Classical spins with off-diagonal and Dzyaloshinskii–Moriya terms on the pyrochlore lattice, with J₁, Γ₁, D₁ and J₂

The infinite pyrochlore lattice has sites (0,0,0), (1,1,0), (1,0,1), (0,1,1), repeated with periods (2,2,0), (2,0,2) and (0,2,2), with metric R² = x² + y² + z². Each site has a classical unit vector S in three dimensions, and each pair of class 1 has the energy J₁ S·S′ − Γ₁ n_αn_β(S_αS′_β + S_βS′_α) + D₁ n·(S×S′) and each pair of class 2 has the energy J₂ S·S′. For the separation (x, y, z) from S to S′, n is the shortest integer vector along it, and α, β are the axes on which n is not zero.

class | R² | example | pairs per site
1 | 2 | (0,0,0) to (1,1,0) | 3
2 | 6 | (0,0,0) to (2,−1,1) | 6

Bound the ground-state energy per site, E₀, for (J₁, Γ₁, D₁, J₂) = (3, −6, −2, 2), (−2, −4, −6, 3), (−1, −6, 2, 1) and (2, 3, −2, −3).

Decimal bounds, including those on singular values, are rounded outwards (lower ones down, upper ones up). Gaps come from the printed bounds.

The Luttinger–Tisza method relaxes |S| = 1 on every site to ⟨|S|²⟩ = 1 on average. The energy is then a quadratic form in Fourier modes, so E₀ ≥ min λ(k), where λ is the lowest eigenvalue of Λ = ½ Σ M e^(ik·r), summed over the separations r from one sublattice to another, with M the matrix of a bond S·MS′. Here k·r = ux + vy + wz, and the sublattices are those of (0,0,0), (0,1,1), (1,0,1) and (1,1,0). The nonzero upper entries are
Λ(1x,2x) = Λ(1y,2y) = Λ(1z,2z) = J₁ cos(v+w) + J₂(cos(2u+v−w) + cos(2u−v+w))
Λ(1x,2y) = Λ(1z,2x) = D₁ i sin(v+w)
Λ(1x,2z) = Λ(1y,2x) = −D₁ i sin(v+w)
Λ(1x,3x) = Λ(1y,3y) = Λ(1z,3z) = J₁ cos(u+w) + J₂(cos(u+2v−w) + cos(u−2v−w))
Λ(1x,3y) = Λ(1y,3z) = D₁ i sin(u+w)
Λ(1x,3z) = Λ(1z,3x) = −Γ₁ cos(u+w)
Λ(1x,4x) = Λ(1y,4y) = Λ(1z,4z) = J₁ cos(u+v) + J₂(cos(u−v+2w) + cos(u−v−2w))
Λ(1x,4y) = Λ(1y,4x) = −Γ₁ cos(u+v)
Λ(1x,4z) = Λ(1z,4y) = −D₁ i sin(u+v)
Λ(1y,2z) = Λ(1z,2y) = −Γ₁ cos(v+w)
Λ(1y,3x) = Λ(1z,3y) = −D₁ i sin(u+w)
Λ(1y,4z) = Λ(1z,4x) = D₁ i sin(u+v)
Λ(2x,3x) = Λ(2y,3y) = Λ(2z,3z) = J₁ cos(u−v) + J₂(cos(u+v+2w) + cos(u+v−2w))
Λ(2x,3y) = Λ(2y,3x) = Γ₁ cos(u−v)
Λ(2x,3z) = Λ(2y,3z) = D₁ i sin(u−v)
Λ(2x,4x) = Λ(2y,4y) = Λ(2z,4z) = J₁ cos(u−w) + J₂(cos(u+2v+w) + cos(u−2v+w))
Λ(2x,4y) = Λ(2z,4y) = −D₁ i sin(u−w)
Λ(2x,4z) = Λ(2z,4x) = Γ₁ cos(u−w)
Λ(2y,4x) = Λ(2y,4z) = D₁ i sin(u−w)
Λ(2z,3x) = Λ(2z,3y) = −D₁ i sin(u−v)
Λ(3x,4x) = Λ(3y,4y) = Λ(3z,4z) = J₁ cos(v−w) + J₂(cos(2u+v+w) + cos(2u−v−w))
Λ(3x,4y) = Λ(3x,4z) = −D₁ i sin(v−w)
Λ(3y,4x) = Λ(3z,4x) = D₁ i sin(v−w)
Λ(3y,4z) = Λ(3z,4y) = Γ₁ cos(v−w)

Symmetric points of the zone, with some exact eigenvalues, are:
k₁ = (0°, 0°, 0°): −J₁ − Γ₁ − 2J₂ (×5), 2Γ₁ − J₁ − 2J₂, and six more
k₂ = (90°, 0°, 0°): J₁ + Γ₁ − 2D₁ − 2J₂, J₁ + Γ₁ + 2D₁ − 2J₂, Γ₁ + 2J₂ − J₁ (×2), and eight more
k₃ = (90°, 45°, 0°)
k₄ = (45°, 45°, 45°)

For (3, −6, −2, 2), the largest singular value of M is 9 in class 1 and 2 in class 2, so term by term E₀ ≥ −3·9 − 6·2 = −39.
In floating point, λ = −19, −11, −8.5841, −13.6847 at the symmetric points. The least found is −19, at k₁. A grid of N steps along each reciprocal period misses at most B(2π/N)²/8, where B sums bounds on Λ's second derivatives in those phases. With B = 123/4, the grids N = 8, 64, 8192 (refined only where needed, in interval arithmetic) each have the least λ = −19, and so prove E₀ ≥ −21.4, −19.038, −19.0001, in 1 s.
Noncoplanar spins with periods (2,2,0), (2,0,2), (0,2,2), pointing along [1,1,1] at (0,0,0); [−1,−1,1] at (1,1,0); [−1,1,−1] at (1,0,1); [1,−1,−1] at (0,1,1), have energies per site, coupling by coupling, of (−3, −12, 0, −4) and E = −19. So −19.0001 ≤ E₀ ≤ −19. Relative to the size of the upper bound, the gaps were 105% (terms) and 0.00053% (Luttinger–Tisza, all from the grid and rounding).

For (−2, −4, −6, 3), the largest singular value of M is at most 11.381 in class 1 and 3 in class 2, so term by term E₀ ≥ −3·11.381 − 6·3 ≥ −52.15.
Here λ = −12, −24, −21.6075, −14.5259 at the symmetric points. The least found is −24, at k₂. With B = 42, the grids N = 8, 64, 8192 each have the least λ = −24, and so prove E₀ ≥ −27.3, −24.051, −24.0001, in 7 s.
Coplanar spins with periods (2,0,2), (2,0,−2), (0,4,0), pointing along [1,0,−1] at (0,0,0), (1,0,1); [−1,0,−1] at (1,1,0), (0,1,1); [−1,0,1] at (2,2,0), (3,2,1); [1,0,1] at (3,3,0), (2,3,1), have energies (−2, −4, −12, −6) and E = −24. So −24.0001 ≤ E₀ ≤ −24. The gaps were 117% (terms) and 0.00042% (Luttinger–Tisza, all from the grid and rounding).

For (−1, −6, 2, 1), the largest singular value of M is at most 7.899 in class 1 and 1 in class 2, so term by term E₀ ≥ −3·7.899 − 6·1 ≥ −29.70.
Here λ = −13, −13, −10.4148, −12.3723 at the symmetric points. The least found is −13, at k₁ and k₂. With B = 87/4, the grids N = 8, 64, 8192 each have the least λ = −13, and so prove E₀ ≥ −14.7, −13.027, −13.0001, in 10 s.
Noncoplanar spins with periods (2,2,0), (2,0,2), (0,2,2), pointing along [−1,−1,−1] at (0,0,0); [1,1,−1] at (1,1,0); [1,−1,1] at (1,0,1); [−1,1,1] at (0,1,1), have energies (1, −12, 0, −2) and E = −13. So −13.0001 ≤ E₀ ≤ −13. The gaps were 128% (terms) and 0.00077% (Luttinger–Tisza, all from the grid and rounding).

For (2, 3, −2, −3), the largest singular value of M is 6 in class 1 and 3 in class 2, so term by term E₀ ≥ −3·6 − 6·3 = −36.
Here λ = −12.9043, −11.4121, −11.5981, −6.2749 at the symmetric points. The least found is −13.0842, at k = (3.7°, 3.7°, 3.7°). With B = 57/2, the grids N = 8, 64, 8192 have the least λ = −12.9043, −13.0828, −13.0842, and so prove E₀ ≥ −15.2, −13.118, −13.0843, in 20 s. The eigenvector there would need |S|² = (0.76, 1.08, 1.08, 1.08) on the sublattices.
Noncoplanar spins with periods (2,2,0), (2,0,2), (0,2,2), pointing along [295,1956,295] at (0,0,0); [295,1956,−295] at (1,1,0); [−295,1956,−295] at (1,0,1); [−295,1956,295] at (0,1,1), have energies (5.6519, −1.6005, 0, −16.9557) and E ≤ −12.9043. So −13.0843 ≤ E₀ ≤ −12.9043. The gaps were 179% (terms) and 1.4% (Luttinger–Tisza).